Weighted clusters for the spin-1/2 J–Q model on the bilayer checkerboard lattice, J = (1, 1, 1), Q = 2

Spins 1/2 sit on the infinite bilayer checkerboard lattice. Its 2D cell has four sites (A1 to A4), and A2(−1,0) is A2 shifted by (−1,0) cells. Each cell's 14 bonds form three symmetry classes:
class 1, J₁ = 1: A1–A2, A1–A2(−1,0), A1–A2(0,1), A1–A2(−1,1), A3–A4, A3–A4(1,0), A3–A4(0,−1), A3–A4(1,−1) (in a layer, making separate nets)
class 2, J₂ = 1: A1–A1(0,1), A2–A2(1,0), A3–A3(1,0), A4–A4(0,1) (in a layer, making chains)
class 3, J₃ = 1: A1–A4, A2–A3 (rungs, making dimers)
H = Σ J Sᵢ·Sⱼ − Q Σ R counts each bond once, with Q = 2 and ħ = 1. Each cell has a term R on the rings A1–A1(0,1)–A4(0,1)–A4 and A2–A2(1,0)–A3(1,0)–A3. On a ring 1–2–3–4, R = Π₁₂Π₃₄ + Π₁₄Π₂₃, with the singlet projector Πᵢⱼ = 1/4 − Sᵢ·Sⱼ. Bound the ground-state energy per site, e.

Bounds are rounded outwards (lower ones down, upper ones up). Gaps and percentages come from the printed numbers.

Let c₁, c₂, c₃ be the means of ⟨S·S⟩ over each class and r that of ⟨R⟩ over the rings. Then e = 2c₁ + c₂ + 0.5 c₃ − r. One bond has S·S = −3/4, 1/4 at total spin 0, 1, with levels −0.75, 0.25. R lies between 0 and 3/2. Term by term, e ≥ −(7/2) × 0.75 − (1/2) × 3 = −4.1250.

Any state bounds e from above. These repeat a unit along the given cell vectors, perhaps with commuting or disjoint gates on top, so that interval arithmetic can evaluate them on the infinite lattice.
optimized unit | repeated by | e ≤
eight unentangled spins | (1,1) (1,−1) | −0.875 + 10⁻⁶
one 16-site cluster | (2,−2) (1,1) | −1.7509
one 16-site cluster joined by four 4-site gates | (2,−2) (1,1) | −1.7556

For Anderson's cluster bound, spread one cell's total couplings, 8 for c₁, 4 for c₂, 2 for c₃ and −4 for r, over the matching terms in a cluster, to make an operator W. Averaged over its symmetry copies, ⟨W⟩ = 4e in the ground state, so e ≥ λ/4 for its lowest eigenvalue λ. The weights can be tuned, and other terms added with weights that cancel over equivalent places, since neither changes that average. These are six of 44 clusters tried with tuned weights, each the best trade-off of bound and simplicity in its size range, except II, picked as a weaker contrast:
I, a triangle with four of its 13 neighbours: A1, A2, A1(0,−1), A2(−1,0), A2(1,0), A4, A4(0,−1)
II, a tetrahedron with four of its 16 neighbours: A1, A2, A1(0,−1), A2(−1,0), A3, A4, A3(−1,0), A4(0,−1)
III, a tetrahedron with five of its 16 neighbours: A1, A2, A1(0,−1), A2(−1,0), A3(−1,0), A3, A4, A4(0,−1), A2(−2,0)
IV, a class-2 bond with six of its ten neighbours and two further sites: A1, A1(0,1), A2(0,1), A2(−1,1), A4, A4(0,1), A1(0,−1), A1(0,2), A4(0,−1), A4(0,2)
V, a triangle with ten of its 13 neighbours: A1, A2, A1(0,−1), A2(−1,0), A2(0,1), A2(0,−1), A2(−1,1), A2(−1,−1), A1(0,1), A1(0,−2), A3, A4, A4(0,−1)
VI, A1 with its seven neighbours and eight further sites: A1, A4, A1(0,1), A1(0,−1), A2, A2(−1,0), A2(0,1), A2(−1,1), A1(1,0), A1(−1,0), A4(0,1), A4(0,−1), A3, A3(−1,0), A3(0,1), A3(−1,1)

The table has certified lower bounds on e, with the number of free weights in brackets. The gap is from a row's best bound to the best trial state's energy, relative to 1.6306, that state's depth below the infinite-temperature energy −0.125.
cluster | sites | bonds by class | equal weights | tuned weights | added pair terms | added four-site terms | gap | seconds
I | 7 | 4+4+2 | −2.2634 | −2.2612 (4) | −2.2612 (5) | −2.2612 (13) | 31% | <0.1
II | 8 | 8+4+4 | −2.2806 | none free | none free | none free | 32% | 0.1
III | 9 | 8+5+4 | −2.1757 | −1.9374 (10) | −1.9282 (16) | −1.9124 (105) | 9.6% | 2
IV | 10 | 4+7+4 | −2.0555 | −1.8871 (6) | −1.8817 (11) | −1.8764 (69) | 7.4% | 1
V | 13 | 14+7+3 | −2.1916 | −1.8733 (11) | −1.8705 (26) | not run | 7.0% | 4
VI | 16 | 20+8+7 | −2.1319 | −1.8708 (10) | −1.8695 (27) | not run | 7.0% | 47
On VI, tuned weights close 69% of the gap from −2.1319 and added pair terms 0.35%. The 7 sites of I beat the 8 of II by 0.0194.

Number the sites of V from 1 to 13. Each row's terms share its weight evenly.
for | terms | equal weight | mean in a ground state of that W | tuned weight
c₁ | 1–2, 2–3 | 8/7 | −0.013 | 1.72
c₁ | 1–4, 3–4 | 8/7 | −0.001 | 1.33
c₁ | 1–5, 3–6 | 8/7 | −0.022 | 2.03
c₁ | 1–7, 3–8 | 8/7 | −0.033 | 2.03
c₁ | 5–9, 6–10 | 8/7 | −0.422 | 0.51
c₁ | 7–9, 8–10 | 8/7 | −0.279 | 0.51
c₁ | 11–12, 11–13 | 8/7 | −0.015 | −0.13
c₂ | 1–3 | 4/7 | −0.479 | 1.35
c₂ | 1–9, 3–10 | 8/7 | −0.004 | 4.9
c₂ | 2–4 | 4/7 | −0.418 | 0.19
c₂ | 5–7, 6–8 | 8/7 | −0.049 | 0.19
c₂ | 12–13 | 4/7 | −0.483 | −2.63
c₃ | 1–12, 3–13 | 4/3 | −0.514 | 1.81
c₃ | 2–11 | 2/3 | −0.572 | 0.19
r | 3–1–12–13 | −4 | 1.489 | −4
Equal weights let c₁ be −0.422 on 5–9 but −0.001 on the equivalent 1–4. Tuning gives these two terms the weights 0.26 and 0.67, and both means become −0.042 in a mixture of the tuned W's lowest states. For total Sᶻ = 1/2, 3/2, 5/2, 7/2, 9/2, W's lowest levels are −7.4936, −7.4932, −7.4911, −7.4911, −7.3884, and no other sector goes below the least of them. With these rounded weights, interval Cholesky factorization proves W ≥ −7.4937, so e ≥ −1.8735. The table's −1.8733 comes from a separate certificate, with the weights tuned to seven decimals.

That optimum still tells apart operators that the lattice makes equivalent. Added terms equalize the set below, the best of up to four tried, using three of the 15 further free weights.
added terms | mean beforehand | weight
S·S on 1–6, 3–5 | 0.004 | −0.094
S·S on 1–8, 3–7 | 0.004 | −0.094
S·S on 2–9, 2–10 | 0.049 | 0.09
S·S on 4–9, 4–10 | 0.063 | 0.098
The 15 earlier weights are now 1.835, 1.555, 1.881, 1.881, 0.491, 0.491, −0.134, 1.324, 4.97, 0.151, 0.18, −2.625, 1.897, 0.103, −4. With this rounding, W ≥ −7.4898, so e ≥ −1.8725, a gain of 0.001. The table's −1.8705 comes from a separate certificate, with all 26 free weights tuned to seven decimals.

The best lower bound is the table's entry for VI with added pair terms, whose certificate isn't printed. So −1.8695 ≤ e ≤ −1.7556, which is 0.8806 to 0.9945 below the unentangled state's −0.875. Diagonalizing 20 sites with periods (2,−1) (1,2) gives an uncertified −1.8417.
uncertified mean | optimum of cluster VI | best trial state | difference × coefficient in e
c₁ | −0.0386 | −0.0251 | 0.0270
c₂ | −0.2041 | −0.1128 | 0.0913
c₃ | −0.6481 | −0.6914 | −0.0217
r | 1.2641 | 1.2469 | 0.0172
The last column adds up to 0.1138, which differs from cluster VI's gap of 0.1139 owing to rounding.

Retuning cluster V, without added terms, at other values of Q gives these bounds, beside its uncertified means:
Q | e ≥ | c₁ | c₂ | c₃ | r
0.5 | −0.9577 | −0.08 | −0.23 | −0.55 | 1.13
1 | −1.2521 | −0.06 | −0.23 | −0.60 | 1.21
1.5 | −1.5594 | −0.05 | −0.21 | −0.62 | 1.24
2.5 | −2.1911 | −0.04 | −0.20 | −0.65 | 1.28
3 | −2.5113 | −0.03 | −0.19 | −0.66 | 1.28
4 | −3.1563 | −0.03 | −0.18 | −0.67 | 1.29
Used as a trial state at another Q, the original ground state has energy e + (−0.5 r)(Q − 2), which can't be below that row's bound. Since e ≤ −1.7556, Q = 4 gives r ≤ (−3.1563 + 1.7556)/(−1) ≤ 1.401 and Q = 0.5 gives r ≥ (−0.9577 + 1.7556)/0.75 ≥ 1.063.